Ground-state bootstrap of a double well coupled to three harmonic modes

On the whole of ℝ⁴, with ħ = 1, H = ½(p_x² + p_y² + p_z² + p_w²) + V and
  V = 0.5(x² − 1)² + (y − x²)² + 0.5(z − x²/2)² + (w − z)².
Bound the ground energy E₀ on both sides.

Bounds, including derived ones, are rounded outwards (lower ones down, upper ones up). Widths, growth factors and percentages come from the printed numbers, and keep two significant digits.

Expanded, V = 1.625x⁴ − 2x²y − 0.5x²z − x² + y² + 1.5z² − 2zw + w² + 0.5. The ground state is invariant under x → −x. The partial derivatives of V are
  V_x = 6.5x³ − 4xy − xz − 2x
  V_y = −2x² + 2y
  V_z = −0.5x² + 3z − 2w
  V_w = −2z + 2w
Stationarity, ⟨[H, O]⟩ = 0, gives
  O = xp_x: ⟨p_x²⟩ = 6.5⟨x⁴⟩ − 4⟨x²y⟩ − ⟨x²z⟩ − 2⟨x²⟩
  O = yp_y: ⟨p_y²⟩ = −2⟨x²y⟩ + 2⟨y²⟩
  O = zp_z: ⟨p_z²⟩ = −0.5⟨x²z⟩ + 3⟨z²⟩ − 2⟨zw⟩
  O = wp_w: ⟨p_w²⟩ = −2⟨zw⟩ + 2⟨w²⟩
  O = p_y: −2⟨x²⟩ + 2⟨y⟩ = 0
  O = p_z: −0.5⟨x²⟩ + 3⟨z⟩ − 2⟨w⟩ = 0
So E₀ = ⟨ε⟩, with ε = 4.875x⁴ − 5x²y − 1.25x²z − 2x² + 2y² + 3z² − 4zw + 2w² + 0.5.

Every state has ⟨O†O⟩ ≥ 0, and the ground state also has ⟨O†[H, O]⟩ ≥ 0, as O cannot lower its energy. For O = ∂_x + W, with a polynomial W, these are ⟨P⟩ ≥ 0 and ⟨N⟩ ≥ 0, where
  P = xV_x + W² − W_x, N = ½V_xx − 2WV_x + 0.5|∇W|², and likewise in the other variables.

From below:
  O = ∂_x + 0.4x: P₁ = 6.5x⁴ − 4x²y − x²z − 1.84x² − 0.4
  O = ∂_y + 1.4y − 1.4x²: P₂ = 1.96x⁴ − 5.92x²y + 3.96y² − 1.4
  O = ∂_z + 1.5z − 0.7w − 0.4x²: P₃ = 0.16x⁴ − 1.7x²z + 0.56x²w + 5.25z² − 4.1zw + 0.49w² − 1.5
  O = ∂_w − 0.7z + 1.2w − 0.2x²: P₄ = 0.04x⁴ + 0.28x²z − 0.48x²w + 0.49z² − 3.68zw + 3.44w² − 1.2
  ε − 0.5P₁ − 0.5P₂ − 0.5P₃ − 0.5P₄ = 0.545x⁴ − 0.04x²y − 0.04x²z − 0.04x²w − 1.08x² + 0.02y² + 0.13z² − 0.11zw + 0.035w² + 2.75
This equals 2.08 + vᵀGv, where the positive pivots of G's Gaussian elimination show that it is a sum of squares:
  v = (w, z, y, x², 1), G = [0.035, −0.055, 0, −0.02, 0; −0.055, 0.13, 0, −0.02, 0; 0, 0, 0.02, −0.02, 0; −0.02, −0.02, −0.02, 0.545, −0.54; 0, 0, 0, −0.54, 0.67], pivots ≈ 0.035, 0.044, 0.020, 0.45, 0.026
Hence E₀ ≥ 2.08.

Give weight 1 to x and weight 2 to y, z, w and each momentum. Both conditions, for all O up to a total weight, and stationarity, for products of two such O, form a semidefinite program in the moments. Its least and greatest ⟨H⟩ bound E₀, and its duals are checked exactly. The width between the bounds is relative to the zero-point energy, E₀ − min V ≈ 2.93.

constraints | free moments | lower | upper | width | seconds
⟨V⟩ with position moments only | 14 | 0 | none | — | 0.01
weight 2, without ⟨O†[H, O]⟩ ≥ 0 | 8 | 2.22 | none | — | 0.02
weight 2 (10 operators) | 8 | 2.22 | 3.58 | 0.46 | 0.04
weight 3 (18 operators) | 24 | 2.919 | 3.11 | 0.065 | 0.09
weight 4 (54 operators) | 62 | 2.931770 | 2.93207 | 1.0×10⁻⁴ | 1
weight 5 (90 operators) | 172 | 2.9318651 | 2.93186696 | 6.3×10⁻⁷ | 9

Trial states give E₀ ≤ 3.18 (Hartree product) and E₀ ≤ 2.9318711 (20 oscillator states a variable). The bootstrap's upper bound passes the first at weight 3.

With constraints left out at weight 4, each bound's distance from the opposite end of the best interval, [2.9318651, 2.93186696], grows by the factor in brackets:

restriction | lower | upper
no product of two momenta | 2.9301 (×18) | 2.9358 (×19)
⟨O†[H, O]⟩ ≥ 0 only to weight 3, stationarity kept | 2.9276 (×44) | 3.10 (×820)
⟨O†O⟩ only to weight 3 | 2.9296 (×23) | 2.9352 (×16)
no O of weight 4 acts on x | 2.921 (×110) | 3.08 (×720)
no O of weight 4 acts on y | 2.93129 (×6.0) | 2.943 (×54)

The same constraints bound other means. The further columns are uncertified.

mean of | certified at weight 4 | a loose optimum at weight 2, without ⟨O†[H, O]⟩ ≥ 0 | Hartree product state
y | [0.42028, 0.42053] | 1.10 | 0.37
z | [0.21014, 0.21027] | 0.55 | 0.18
w | [0.21014, 0.21027] | 0.55 | 0.18
x² | [0.42028, 0.42053] | 1.10 | 0.37
y² | [0.58756, 0.58773] | 1.57 | 0.49
z² | [0.48415, 0.48421] | 0.74 | 0.32
w² | [0.60893, 0.60899] | 0.86 | 0.39
x²y² | [0.34776, 0.34804] | not fixed | 0.18
zw | [0.30450, 0.30455] | 0.56 | 0.033

The covariance of x² and y² is in [0.10060, 0.10111], so they are correlated. The variance of z is at least 0.439, so the dipole sum rule makes its polarizability at least 4 × 0.439² ≥ 0.770. A Gaussian with variances 0.31, 0.35, 0.29 and 0.35, centred at (0, 0.31, 0.15, 0.15), gives E₀ ≤ 3.234, above the best upper bound by 10% of the zero-point energy.